Temple's bound for H₄³⁺ as a kite

Nuclei 1,2 (charge 1) are at height z = 0, 1 from the z axis, at azimuths 0° and 180°; nucleus 3 (charge 1) is at (0,0,2.8); nucleus 4 (charge 1) is at (0,0,−2). They are held fixed. An electron in ℝ³, at distances r₁, …, r₄ from them, has H = −½Δ − 1/r₁ − 1/r₂ − 1/r₃ − 1/r₄ in atomic units. We enclose its ground energy E from a trial function's mean ⟨H⟩ and variance σ².

Bounds are rounded outwards (lower ones down, upper ones up), and gaps come from the printed numbers. Each basis's ⟨H⟩ and Eckart's numerator are rounded up, and ρ and Eckart's denominator down.

The point group C₂v makes the sites within {1,2} equivalent. The distances, which the sums use unrounded, are
site | to 1 | to 2 | to 3 | to 4 | others' charge/distance, summed | ⟨H⟩ in its 1s orbital
1 | 0 | 2 | 2.97 | 2.24 | 1.28 | −1.74
3 | 2.97 | 2.97 | 0 | 4.8 | 0.881 | −1.37
4 | 2.24 | 2.24 | 4.8 | 0 | 1.10 | −1.57

The ground state has no node, so the group leaves it unchanged, and all trial functions below are invariant too. If ρ is at most the next level of that symmetry, then ⟨(H−E)(H−ρ)⟩ ≥ 0, so E ≥ ⟨H⟩ − σ²/(ρ − ⟨H⟩) once ⟨H⟩ < ρ. Birman–Schwinger with N Sturmian shells on each of the 4 sites and a bounded tail certifies these floors under the first three such levels:
N | lowest | second | third | time
2 | −2.26 | −2.02 | −1.95 | 20 ms
4 | −1.99 | −1.55 | −1.38 | 20 ms
6 | −1.97 | −1.49 | −1.28 | 40 ms
8 | −1.96 | −1.48 | −1.26 | 80 ms
12 | −1.96 | −1.47 | −1.25 | 0.8 s
15 | −1.956 | −1.468 | −1.244 | 3.9 s
So take ρ = −1.47.

As a first trial function u, add up
e^(−0.12rᵢ²) + 10e^(−0.6rᵢ²) + 6e^(−4rᵢ²) for i = 1,2;
2e^(−0.6r₃²) + e^(−4r₃²);
6e^(−0.6r₄²) + 3e^(−4r₄²).
With T = −½Δ and V = T − H, normalized u has ⟨T⟩ = 0.562, ⟨V⟩ = 2.479, ‖Tu‖² = 1.124, 2⟨Tu,Vu⟩ = 4.428 and ⟨V²⟩ = 7.324. So ⟨H⟩ is in [−1.917, −1.916] and σ² = ‖Hu‖² − ⟨H⟩² ≈ 1.124 − 4.428 + 7.324 − 3.675, from unrounded integrals, is at most 0.346, which gives E ≥ −1.917 − 0.346/0.446 ≥ −2.70.

Now give each site Gaussians with exponents 0.03×2.5ʲ, j = 0–31 for s, 1–10 for p, 1–6 for d and 2–4 for f, and keep their combinations of that symmetry; the interval integrals take 3.7 s. Temple uses the Ritz vector, and Lehmann's bound is Temple's maximized over the basis, which grows in j or in angular momentum, whichever gives the smaller σ². The split is the percentage of σ² within 0.1 of a site, from 0.1 to 1, and beyond 1 (uncertified).
basis | size | ⟨H⟩ | σ² ≤ | split | Temple | Lehmann | its gap/(−E)
s, j≤3 | 12 | −1.882 | 0.462 | 34/52/14 | −3.01 | −2.87 | 51%
s, j≤6 | 21 | −1.925 | 0.290 | 71/19/10 | −2.57 | −2.46 | 27%
s, j≤10 | 33 | −1.927 | 0.101 | 47/24/29 | −2.15 | −2.13 | 10%
sp, j≤10 | 73 | −1.9542 | 0.0475 | 92/4/4 | −2.053 | −2.047 | 4.7%
sp, j≤15 | 88 | −1.9543 | 0.00809 | 58/21/21 | −1.972 | −1.970 | 0.80%
sp, j≤20 | 103 | −1.95430 | 0.00392 | 13/43/44 | −1.9624 | −1.9612 | 0.35%
spd, j≤20 | 145 | −1.95493 | 0.000715 | 67/14/19 | −1.9565 | −1.9563 | 0.070%
spd, j≤25 | 160 | −1.954935 | 0.000302 | 21/33/46 | −1.95556 | −1.95544 | 0.026%
spdf, j≤25 | 184 | −1.954960 | 8.53×10⁻⁵ | 63/18/19 | −1.95514 | −1.95511 | 0.0077%
spdf, j≤31 | 202 | −1.9549609 | 4.02×10⁻⁵ | 21/38/41 | −1.955044 | −1.955015 | 0.0028%
In the last row Temple's bound is 4.02×10⁻⁵/0.485 ≈ 8.3×10⁻⁵ under ⟨H⟩, and beats the Sturmian floor −1.956.

Raising the top exponent from 286 to 27940 divides σ² by 5.9 and lifts Temple's bound by 0.081, while the unrounded ⟨H⟩ moves by 6×10⁻⁶. A missing cusp costs variance in proportion to (charge × ψ)² at the site. The best ψ has |ψ| = 0.42 at {1,2}, |ψ| = 0.070 at {3} and |ψ| = 0.26 at {4}, which, counting every site, predicts shares of 83%, 1% and 16%; within 0.1 of the sites, the row sp, j≤10 has 83%, 1% and 16%.

Leaving out some of the 202 functions moves the two unrounded bounds as follows:
left out | ⟨H⟩ rises by | Lehmann falls by
j>10 | 5.8×10⁻⁶ | 0.086
exponents up to 0.075 | 1.5×10⁻⁶ | 4.6×10⁻⁶
p | 0.0038 | 0.024
d | 0.00050 | 0.0042
f | 2.5×10⁻⁵ | 0.00033
those on {1,2} | 0.067 | 0.24
those on {3} | 0.0011 | 0.00045
those on {4} | 0.0091 | 0.0045

The second level's floor from N = 2, −2.02, is under E itself and can't serve as ρ. With ρ = −1.55 from N = 4, Temple's last gap would be 9.9×10⁻⁵ in place of 8.3×10⁻⁵. Lehmann's method with two levels under ρ = −1.25 gives E ≥ −1.954998. Its floor for the second level of this symmetry, with the second Ritz value, puts that level in [−1.46560, −1.46549], which is [0.48936, 0.48951] above E. By Eckart's inequality, at most (⟨H⟩ − E)/(ρ − E) ≤ 3.8×10⁻⁵/0.484 ≤ 7.9×10⁻⁵ of the last Ritz vector's squared norm lies outside the true state. Altogether −1.954998 ≤ E ≤ −1.9549609.